An electron in a layer with an electric field and a Robin wall: local-energy bounds

In effective atomic units, H = −½ d²/dz² + ½z acts in the 1D continuum region 0 < z < 3, with ∂ψ/∂z = −0.25ψ at z = 0 and ψ = 0 at z = 3. The electric force is 0.5, towards the left wall. Bound E, the lowest level, from both sides.

Bounds, including intermediate ones, are rounded outwards (lower ones down, upper ones up). Gaps and shortfalls come from the printed numbers.

Since ½z ≥ 0, and the lowest level without it is at least 0.03964, E ≥ 0.03964.

Put z = 3x and write ψ = f(x). On 0 < x < 1,
  Hf = [−f″ + 27x f]/18.
The boundary conditions are f′(0) = −(3/4)f(0) and f(1) = 0. If f > 0 inside, E lies between the extremes of the local energy e = Hf/f (Barta). For e to stay finite, f needs f″(1) = 0.

For f = a₀ + a₁x + a₂x² + a₃x³ that means 3a₀ + 4a₁ = 0, a₀ + a₁ + a₂ + a₃ = 0 and a₂ + 3a₃ = 0, so f = 8 − 6x − 3x² + x³ = (1 − x)(8 + 2x − x²). Then e = (2 + 72x + 18x² − 9x³)/(48 + 12x − 6x²), which is least at x = 0 and greatest at x = 1, so 1/24 ≤ E ≤ 83/54.

Degree 4 allows:
  f = (1 − x)(4 + x − 8x² + 5x³) = 4 − 3x − 9x² + 13x³ − 5x⁴,
  f′ = −3 − 18x + 39x² − 20x³,
  f″ = −18 + 78x − 60x²,
  18·Hf = 18 + 30x − 21x² − 243x³ + 351x⁴ − 135x⁵,
  e = (6 + 16x + 9x² − 72x³ + 45x⁴)/(24 + 6x − 48x² + 30x³).
Expand both polynomials in x^j(1 − x)^(4 − j):
j | numerator | denominator | ratio
0 | 6 | 24 | 0.250
1 | 40 | 102 | 0.392
2 | 93 | 114 | 0.816
3 | 18 | 48 | 0.375
4 | 4 | 12 | 0.333
The denominators are positive, so f has no other zero and e is a weighted mean of the ratios. Rows 0 and 2 prove 0.250 ≤ E ≤ 0.816. Subdivision sharpens that to 0.250 ≤ E ≤ 0.545, with e least at x = 0.

Degree 7 does better:
  f = (1 − x)(12 + 3x − 36x² + 30x³ + 8x⁴ − 19x⁵ + 7x⁶) = 12 − 9x − 39x² + 66x³ − 22x⁴ − 27x⁵ + 26x⁶ − 7x⁷,
  f′ = −9 − 78x + 198x² − 88x³ − 135x⁴ + 156x⁵ − 49x⁶,
  f″ = −78 + 396x − 264x² − 540x³ + 780x⁴ − 294x⁵,
  18·Hf = 78 − 72x + 21x² − 513x³ + 1002x⁴ − 300x⁵ − 729x⁶ + 702x⁷ − 189x⁸,
  e = (26 + 2x + 9x² − 162x³ + 172x⁴ + 72x⁵ − 171x⁶ + 63x⁷)/(72 + 18x − 216x² + 180x³ + 48x⁴ − 114x⁵ + 42x⁶).
Expand both polynomials in x^j(1 − x)^(7 − j):
j | numerator | denominator | ratio
0 | 26 | 72 | 0.3611
1 | 184 | 522 | 0.3525
2 | 567 | 1404 | 0.4038
3 | 823 | 1890 | 0.4354
4 | 564 | 1488 | 0.3790
5 | 282 | 732 | 0.3852
6 | 80 | 210 | 0.3810
7 | 11 | 30 | 0.3667
Rows 1 and 3, rounded outwards, prove 0.3524 ≤ E ≤ 0.4355. Subdivision sharpens that to 0.3602 ≤ E ≤ 0.3998, with e least near x = 0.03.

The next level is Δ ≈ 1.53 higher. Polynomials fitted to flatten e about a numerical solution's energy, checked exactly, give:
degree | lower | upper | gap/Δ | seconds
5 | 0.32 | 0.43 | 0.072 | 0.008
7 | 0.3709 | 0.3797 | 0.0058 | 0.01
9 | 0.37448 | 0.37489 | 2.7e-4 | 0.01
11 | 0.3746814 | 0.3746913 | 6.5e-6 | 0.02
14 | 0.374686316 | 0.374686351 | 2.3e-8 | 0.03

At E ≈ 0.3747 the eigenfunction's series begins 1 − 0.75x − 3.37x² + 5.34x³ + 0.208x⁴ − 6.35x⁵, and f/12 begins 1 − 0.75x − 3.25x² + 5.5x³ − 1.83x⁴ − 2.25x⁵. The printed f of degree 7 has ⟨z⟩ ≈ 0.5883, against 0.5816 for the eigenfunction (both uncertified). Its bounds are 0.026 Δ apart, while its mean energy is only 5.9e-5 Δ above E (from unrounded values). The comparison bound falls short of the best upper bound by 0.22 Δ (potential's minimum).

The lowest level of H + gz is concave in g, with slope ⟨z⟩. Local-energy bounds put it above 0.380489 at g = 0.01, above 0.368856 at g = −0.01 and below 0.374687 at g = 0. The two chords give 0.5802 ≤ ⟨z⟩ ≤ 0.5831.